Three proposed lower bounds for three attracting masses, 2, 2 and 5

In the 3D continuum (ħ = 1), three particles with masses 2, 2 and 5 have
H = p₁²/4 + p₂²/4 + p₃²/10 − 2/r₁₂ − 3/r₁₃ − 1/r₂₃.
E is the bottom of the spectrum at zero total momentum, with no exchange symmetry imposed.
Test these claims.
(a) Give the pairs 4/9, 7/9 and 7/9 of their own relative kinetic energy, which divides their ground states by those numbers: E ≥ −2/(4/9) − (45/7)/(7/9) − (5/7)/(7/9).
(b) E is concave in the inverse masses and couplings, so they may be replaced by their means, 0.4 and 2. Hall and Post's bound then gives E ≥ −(9/8)·2²/0.4.
(c) Replace each −g/r by its tangent in r², −3g/(2d) + gr²/(2d³), with g/d³ = mᵢmⱼ. All six modes then have frequency √9, so E ≥ 3√9 − 1.5·(16^(1/3) + 90^(1/3) + 10^(1/3)).

Final and intermediate bounds are rounded outwards (lower ones down, upper ones up) unless marked otherwise, with their coefficients rounded in the safe direction. Gaps come from the printed bounds.

1. A trial state. Any state's mean energy bounds E from above. Put r₁₂ = x + y, r₁₃ = x + z, r₂₃ = y + z, with volume r₁₂r₁₃r₂₃ dx dy dz. For the weight exp(−αx − βy − γz), let Π = αβγ. In units of 1/Π³, the overlap (the integral of 1) is 2(α + β + γ)(αβ + αγ + βγ) − 4Π, and the integral of 1/r₁₂ is 2α²β² + (α + β + γ)Π. By parts, ψ = e^(−F) has ⟨p²⟩ = ⟨∇²F⟩/2. Take ψ = exp(−3r₁₂/2 − 7r₁₃/2 − 2r₂₃).
ψ² has (α, β, γ) = (10, 7, 11), Π = 770 and overlap 2·28·257 − 4·770 = 11312. 1/r₁₂ gives 2·70² + 21560 = 31360, 1/r₁₃ gives 2·110² + 21560 = 45760 and 1/r₂₃ gives 2·77² + 21560 = 33418.
Then p₁² gives (3/2)·31360 + (7/2)·45760 = 207200, p₂² gives (3/2)·31360 + 2·33418 = 113876 and p₃² gives (7/2)·45760 + 2·33418 = 226996. The kinetic energy is (1/4)·207200 + (1/4)·113876 + 0.1·226996 = 102968.6 and the net attraction is 2·31360 + 3·45760 + 33418 = 233418.
Multiplying the exponents by λ gives ⟨H⟩ ≤ 9.1026λ² − 20.634λ. At λ ≈ 1.133, E ≤ −20.634²/(4·9.1026) ≤ −11.69.

2. A bound that holds. Each of these momenta is conjugate to its pair's separation, and is squared using p₁ + p₂ + p₃ = 0:
k₁₂ = 0.3p₁ − 0.7p₂, k₁₂² = 0.3p₁² + 0.7p₂² − 0.21p₃²
k₁₃ = 0.6p₁ − 0.4p₃, k₁₃² = 0.6p₁² − 0.24p₂² + 0.4p₃²
k₂₃ = 0.8p₂ − p₃/5, k₂₃² = −0.16p₁² + 0.8p₂² + p₃²/5
The kinetic energy is at least 0.282k₁₂² + 0.318k₁₃² + 0.16k₂₃², term by term:
p₁²: 0.3·0.282 + 0.6·0.318 − 0.16·0.16 ≤ 1/4
p₂²: 0.7·0.282 − 0.24·0.318 + 0.8·0.16 ≤ 1/4
p₃²: −0.21·0.282 + 0.4·0.318 + 0.2·0.16 ≤ 0.1
As ak² − g/r ≥ −g²/(4a), E ≥ −(4/0.282 + 9/0.318 + 1/0.16)/4 ≥ −12.19.

3. The claims.
(a) comes to −13.69 (rounded down), and is sound. At zero total momentum the pairs' kinetic energies add up to the total with the weights (mᵢ + mⱼ)/9, which are 4/9, 7/9 and 7/9.
(b) comes to −11.25, and is false: the trial state lies at least 0.44 below it. Concavity runs the other way: the symmetric system is the mean of the six relabellings of this one, so its energy is at least E.
(c) comes to −4.74 (rounded down), and is false: the trial state lies at least 6.95 below it. −1/r is concave in r², so its tangents lie above it, and the number is an upper bound.

Result: −12.19 ≤ E ≤ −11.69. Relative to the trial state's total binding, 11.69, the gaps are 4.3% (shared kinetic energy) and 17.1% (claim (a)).